The curvature of the energy in N for atoms coupled to cavities on a star with three arms

The bonds ⟨ij⟩ are 1–2, 1–3, 1–4. N bosonic excitations hop by −Σ t(bᵢ†bⱼ + bⱼ†bᵢ). On sites 2, 3 and 4 a two-level atom holds at most one, at energy δ, and elsewhere a cavity holds any number, at energy 0. With E(N) the lowest eigenvalue, is G = E(N + 1) + E(N − 1) − 2E(N) positive?
  (a) N = 3; t = 1; δ = −4
  (b) N = 3; t = 2; δ = 1

Bounds are rounded outwards (lower ones down, upper ones up). Percentages come from the rounded numbers as printed.

(a) Take N = 2. Use the symmetric wavefunction ψ of the N positions, labelled by the sites' occupations. A hop from a site with n bosons then carries a factor n. No off-diagonal element is positive, so by Perron–Frobenius some ground state is nonnegative and has every symmetry. Up to the site permutations (2 3 4) and (2 3), the amplitudes (with their weights) are ψ₁ on 2000 (1), ψ₂ on 1100 (6), ψ₃ on 0110 (6). The weight w counts the configurations that share an amplitude, times N!/Π nᵢ!. H is symmetric for the squared norm Σ wψ², and ⟨H⟩ = Σ wψ(Hψ)/Σ wψ². On the amplitudes, H acts as
  (Hψ)₁ = −6ψ₂
  (Hψ)₂ = −ψ₁ − 4ψ₂ − 2ψ₃
  (Hψ)₃ = −2ψ₂ − 8ψ₃
For any positive ψ, the lowest level is a weighted average of the entry-by-entry ratios Hψ/ψ, as the overlap of ψ with that nonnegative ground state shows. So the least ratio is a lower bound (Barta), while ⟨H⟩ is an upper bound. ψ = (11, 16, 34) gives Hψ = (−96, −143, −304), with ratios of about −8.73, −8.94, −8.94. The least gives E(2) ≥ −152/17 ≥ −8.9412, and ⟨H⟩ = (−1056 − 13728 − 62016)/(121 + 1536 + 6936) ≤ −8.9375.

Take N = 3. The amplitudes (with their weights) are ψ₁ on 3000 (1), ψ₂ on 2100 (9), ψ₃ on 1110 (18), ψ₄ on 0111 (6). Now
  (Hψ)₁ = −9ψ₂
  (Hψ)₂ = −ψ₁ − 4ψ₂ − 4ψ₃
  (Hψ)₃ = −2ψ₂ − 8ψ₃ − ψ₄
  (Hψ)₄ = −3ψ₃ − 12ψ₄
ψ = (3, 4, 8, 30) gives Hψ = (−36, −51, −102, −384), with ratios −12, −12.75, −12.75, −12.8. The least gives E(3) ≥ −64/5 = −12.8, and ⟨H⟩ = (−108 − 1836 − 14688 − 69120)/(9 + 144 + 1152 + 5400) = −9528/745 ≤ −12.7892.

Take N = 4. The amplitudes (with their weights) are ψ₁ on 4000 (1), ψ₂ on 3100 (12), ψ₃ on 2110 (36), ψ₄ on 1111 (24). Now
  (Hψ)₁ = −12ψ₂
  (Hψ)₂ = −ψ₁ − 4ψ₂ − 6ψ₃
  (Hψ)₃ = −2ψ₂ − 8ψ₃ − 2ψ₄
  (Hψ)₄ = −3ψ₃ − 12ψ₄
ψ = (3, 3, 4, 8) gives Hψ = (−36, −39, −54, −108), with ratios −12, −13, −13.5, −13.5. The least gives E(4) ≥ −27/2 = −13.5, and ⟨H⟩ = (−108 − 1404 − 7776 − 20736)/(9 + 108 + 576 + 1536) ≤ −13.4697.

Hence G ≥ −13.5 − 8.9412 − 2·(−12.7892) = 3.1372 and G ≤ −13.4697 − 8.9375 − 2·(−12.8) = 3.1928, a range of 1.8% of the uncertified numerical value 3.169. So G > 0, and at any chemical potential μ strictly between −3.848 and −0.7108, E − μN is lower at N = 3 than at 2 or 4.

(b) Take N = 2. Up to the site permutations (2 3 4) and (2 3), the amplitudes (with their weights) are ψ₁ on 2000 (1), ψ₂ on 1100 (6), ψ₃ on 0110 (6). Now
  (Hψ)₁ = −12ψ₂
  (Hψ)₂ = −2ψ₁ + ψ₂ − 4ψ₃
  (Hψ)₃ = −4ψ₂ + 2ψ₃
ψ = (33, 15, 8) gives Hψ = (−180, −83, −44), with ratios of about −5.45, −5.53, −5.5. The least gives E(2) ≥ −83/15 ≥ −5.5334, and ⟨H⟩ = (−5940 − 7470 − 2112)/(1089 + 1350 + 384) = −5174/941 ≤ −5.4984.

Take N = 3. The amplitudes (with their weights) are ψ₁ on 3000 (1), ψ₂ on 2100 (9), ψ₃ on 1110 (18), ψ₄ on 0111 (6). Now
  (Hψ)₁ = −18ψ₂
  (Hψ)₂ = −2ψ₁ + ψ₂ − 8ψ₃
  (Hψ)₃ = −4ψ₂ + 2ψ₃ − 2ψ₄
  (Hψ)₄ = −6ψ₃ + 3ψ₄
ψ = (14, 6, 3, 2) gives Hψ = (−108, −46, −22, −12), with ratios of about −7.71, −7.67, −7.33, −6. The least gives E(3) ≥ −54/7 ≥ −7.7143, and ⟨H⟩ = (−1512 − 2484 − 1188 − 144)/(196 + 324 + 162 + 24) = −2664/353 ≤ −7.5467.

Take N = 4. The amplitudes (with their weights) are ψ₁ on 4000 (1), ψ₂ on 3100 (12), ψ₃ on 2110 (36), ψ₄ on 1111 (24). Now
  (Hψ)₁ = −24ψ₂
  (Hψ)₂ = −2ψ₁ + ψ₂ − 12ψ₃
  (Hψ)₃ = −4ψ₂ + 2ψ₃ − 4ψ₄
  (Hψ)₄ = −6ψ₃ + 3ψ₄
ψ = (36, 14, 6, 3) gives Hψ = (−336, −130, −56, −27), with ratios of about −9.33, −9.29, −9.33, −9. The least gives E(4) ≥ −28/3 ≥ −9.3334, and ⟨H⟩ = (−12096 − 21840 − 12096 − 1944)/(1296 + 2352 + 1296 + 216) = −1999/215 ≤ −9.2976.

Hence G ≥ −9.3334 − 5.5334 − 2·(−7.5467) = 0.2266 and G ≤ −9.2976 − 5.4984 − 2·(−7.7143) = 0.6326, a range of 125% of the numerical value 0.324. So G > 0, and at any chemical potential μ strictly between −2.0133 and −1.7867, E − μN is lower at N = 3 than at 2 or 4.